A waveguide of width 3 with three bulges

x | 0 | 3 | 4 | 5 | 11 | 15 | 17 | 19 | 21 | 25
ceiling | 3 | 7 | 5 | 6 | 6 | 5 | 7 | 7 | 3 | 2
floor | 0 | 1 | 0 | 0 | 1 | 2 | 3 | 1 | 0 | −1

Two hard walls run straight between these heights, and level beyond them. Bound the eigenvalues λₙ of −∇² below the continuum.

Bounds are rounded outwards (lower ones down, upper ones up), and all levels with the potential V are rounded down. Gaps and percentages come from the printed numbers, and those over 300% keep two significant digits.

The continuum's edge is π²/9 = 1.096623. A cross-section of width w costs at least V = π²/w², so the lowest level of −f″ + Vf is a lower bound. Trial states f(x) times the local transverse ground state instead see W = V + (π²(a² + ab + b²)/3 + (a − b)²/4)/w², where a and b are the floor's and ceiling's slopes. So every level of −f″ + Wf is an upper bound (Born–Huang).

x | w | a, b | Ww²
0 to 3 | 3 to 6 | 1/3, 4/3 | 16π²/9 + 1/4 = 17.80
3 to 4 | 6 to 5 | −1, −2 | 10π²/3 + 1/4 = 33.15
4 to 5 | 5 to 6 | 0, 1 | 4π²/3 + 1/4 = 13.41
5 to 11 | 6 to 5 | 1/6, 0 | 109π²/108 + 1/144 = 9.968
11 to 15 | 5 to 3 | 1/4, −1/4 | 49π²/48 + 1/16 = 10.14
15 to 17 | 3 to 4 | 1/2, 1 | 19π²/12 + 1/16 = 15.69
17 to 19 | 4 to 6 | −1, 0 | 4π²/3 + 1/4 = 13.41
19 to 21 | 6 to 3 | −1/2, −2 | 11π²/4 + 9/16 = 27.70
21 to 25 | 3 | −1/4, −1/4 | 17π²/16 = 10.49

At the energy edge − κ², the solution that decays on the left starts with f′/f = κ. By Sturm, a level lies lower exactly if f has a node or ends with f′/f < −κ. In unit steps, integrate with each step's least V at κ = 0.87, and with its largest W at κ = 0.8. The integration carries unrounded values.

to x | w there | least V | f′/f | largest W | f′/f
1 | 4 | 0.617 | 0.625 | 1.977 | 1.189
2 | 5 | 0.395 | 0.421 | 1.112 | 0.873
3 | 6 | 0.274 | 0.247 | 0.712 | 0.614
4 | 5 | 0.274 | 0.144 | 1.326 | 0.875
5 | 6 | 0.274 | 0.067 | 0.536 | 0.514
6 | 35/6 | 0.274 | 4×10⁻⁶ | 0.293 | 0.221
7 | 17/3 | 0.290 | −0.051 | 0.310 | 0.054
8 | 11/2 | 0.307 | −0.088 | 0.330 | −0.074
9 | 16/3 | 0.326 | −0.111 | 0.350 | −0.200
10 | 31/6 | 0.347 | −0.117 | 0.373 | −0.359
11 | 5 | 0.370 | −0.098 | 0.399 | −0.659
12 | 9/2 | 0.395 | −0.049 | 0.501 | −1.759
13 | 4 | 0.487 | 0.096 | 0.634 | node
14 | 7/2 | 0.617 | 0.322 | 0.828 | –
15 | 3 | 0.806 | 0.568 | 1.126 | –
16 | 7/2 | 0.806 | 0.651 | 1.743 | –
17 | 4 | 0.617 | 0.567 | 1.281 | –
18 | 5 | 0.395 | 0.399 | 0.838 | –
19 | 6 | 0.274 | 0.236 | 0.536 | –
20 | 9/2 | 0.274 | 0.136 | 1.368 | –
21 | 3 | 0.487 | 0.245 | 3.078 | –
22 | 3 | 1.097 | 0.714 | 1.165 | –
23 | 3 | 1.097 | 0.840 | 1.165 | –
24 | 3 | 1.097 | 0.865 | 1.165 | –
25 | 3 | 1.097 | 0.869 | 1.165 | –

The first ends above −0.87 with no node, so no level is below 0.3397. The second has a node, so λ₁ ≤ 0.4567. These and finer steps give these levels, where with V only the first is a bound:

step | levels with V | with W
1 | 0.3496, 0.5020, 0.5344, 0.7062, 0.9110, 1.0483 | 0.4431, 0.7115, 1.0364
1/4 | 0.3688, 0.5339, 0.5917, 0.7448, 0.9690, 1.09406 | 0.4274, 0.6741, 0.9569, 1.0135
1/32 | 0.3746, 0.5439, 0.6128, 0.7574, 0.9865 | 0.4230, 0.6637, 0.9310, 0.9812

Cutting off a lead 1.5 widths down with a Robin wall of coefficient κ leaves a tail that costs at least its threshold minus κ². So λₙ is at least the smaller of that and the cut region's n-th level, which finite elements bound by Lehmann–Goerisch. The same functions, with tails that decay at the rate κ, give upper bounds. Binding is the edge minus the upper bound.

n | κ | lower | upper | binding/edge | gap/binding
1 | 0.8341 | 0.400667 | 0.400670 | 63.5% | 0.00043%
2 | 0.7056 | 0.598513 | 0.598519 | 45.4% | 0.0012%
3 | 0.5226 | 0.823369 | 0.823389 | 24.9% | 0.0073%
4 | 0.4492 | 0.894715 | 0.894723 | 18.4% | 0.0040%
5 | 0.1255 | 1.08084 | 1.08086 | 1.44% | 0.13%

Neumann cuts at x = 0 and 25 leave level 6 at or above 1.210, so exactly five levels lie below the edge. Of the binding energies of the first five, in steps of 1/32, V gives 104%, 111%, 177%, 168% and 700%, and W gives 97%, 87%, 61%, 57% and nothing.